Temple's bound for an excited level of H₅⁴⁺ as a piece of the triangular lattice

Nuclei 1–5, each of charge 1, are fixed in the xy plane at (0,2), (1,1), (2,0), (2,2) and (3,3), with x in units of 1.5 and y in units of 1.5√3. An electron in ℝ³, at distances r₁, …, r₅ from them, has H = −½Δ − 1/r₁ − … − 1/r₅ in atomic units. We enclose the lowest level E that transforms like z under Cs, about the centroid, from a trial function's mean ⟨H⟩ and variance σ².

Bounds are rounded outwards (lower ones down, upper ones up), and gaps come from the printed numbers. Each basis's ⟨H⟩ and Eckart's numerator are rounded up, and ρ and Eckart's denominator down.

The point group is Cs, and no two sites are equivalent. The distances, which the sums use unrounded, are
site | to 1 | to 2 | to 3 | to 4 | to 5 | others' charge/distance, summed
1 | 0 | 3 | 6 | 3 | 5.20 | 1.03
2 | 3 | 0 | 3 | 3 | 6 | 1.17
3 | 6 | 3 | 0 | 5.20 | 7.94 | 0.818
4 | 3 | 3 | 5.20 | 0 | 3 | 1.19
5 | 5.20 | 6 | 7.94 | 3 | 0 | 0.818

All trial functions below have E's symmetry. If ρ is at most the next level of that symmetry, then ⟨(H−E)(H−ρ)⟩ ≥ 0, so E ≥ ⟨H⟩ − σ²/(ρ − ⟨H⟩) once ⟨H⟩ < ρ. Birman–Schwinger with N Sturmian shells on each of the 5 sites and a bounded tail certifies these floors under the first three such levels:
N | lowest | second | third | time
2 | −1.73 | −1.70 | −1.68 | 20 ms
4 | −1.17 | −1.01 | −0.951 | 20 ms
6 | −1.13 | −0.921 | −0.858 | 50 ms
8 | −1.12 | −0.910 | −0.847 | 0.1 s
12 | −1.116 | −0.9070 | −0.8445 | 2.4 s
So take ρ = −0.907.

Now give each site Gaussians with exponents 0.008×2.5ʲ, j = 0–16 for p, 0–7 for d and 2–5 for f, and keep their combinations of that symmetry; the interval integrals take 7.3 s. Temple uses the Ritz vector, and Lehmann's bound is Temple's maximized over the basis, which grows in j or in angular momentum, whichever gives the smaller σ². The split is the percentage of σ² within 0.12 of a site, from 0.12 to 1.2, and beyond 1.2 (uncertified).
basis | size | ⟨H⟩ | σ² ≤ | split | Temple | Lehmann | its gap/(−E)
p, j≤4 | 25 | −1.1044 | 0.0160 | 1/44/55 | −1.186 | −1.176 | 6.4%
pd, j≤4 | 75 | −1.1132 | 0.00886 | 1/77/22 | −1.157 | −1.154 | 3.7%
pd, j≤6 | 105 | −1.11504 | 0.00169 | 6/42/52 | −1.1232 | −1.1229 | 0.70%
pdf, j≤6 | 165 | −1.11541 | 0.000864 | 11/81/8 | −1.1196 | −1.1195 | 0.37%
pdf, j≤8 | 185 | −1.115438 | 0.000108 | 37/23/40 | −1.11596 | −1.11594 | 0.045%
pdf, j≤11 | 200 | −1.115438 | 5.01×10⁻⁵ | 3/10/87 | −1.11568 | −1.11566 | 0.020%
pdf, j≤16 | 225 | −1.115438 | 4.91×10⁻⁵ | <1/11/89 | −1.11568 | −1.11566 | 0.020%
In the last row Temple's bound is 4.91×10⁻⁵/0.208 ≈ 0.00024 under ⟨H⟩, and beats the Sturmian floor −1.116.

Raising the top exponent from 2.0 to 12 divides σ² by 8.0 and lifts Temple's bound by 0.0036, while the unrounded ⟨H⟩ moves by 3×10⁻⁵.

Leaving out some of the 225 functions moves the two unrounded bounds as follows:
left out | ⟨H⟩ rises by | Lehmann falls by
j>8 | 2.7×10⁻⁷ | 0.00028
exponents up to 0.02 | 1.3×10⁻⁶ | 6.8×10⁻⁶
d | 0.0048 | 0.014
f | 0.00038 | 0.0036
those on {1} | 0.0020 | 0.0079
those on {2} | 0.0046 | 0.0040
those on {3} | 0.00012 | 0.00015
those on {4} | 0.0077 | 0.0070
those on {5} | 0.00012 | 0.00016

The second level's floor from N = 2, −1.70, is under E itself and can't serve as ρ. With ρ = −1.01 from N = 4, Temple's last gap would be 0.00047 in place of 0.00024. Lehmann's method with two levels under ρ = −0.845 gives E ≥ −1.11561. Its floor for the second level of this symmetry is no better than the Sturmian one, which, with the second Ritz value, puts that level in [−0.90700, −0.90655], which is [0.20843, 0.20906] above E. By Eckart's inequality, at most (⟨H⟩ − E)/(ρ − E) ≤ 0.00018/0.208 ≤ 0.00087 of the last Ritz vector's squared norm lies outside the true state. Altogether −1.11561 ≤ E ≤ −1.115438.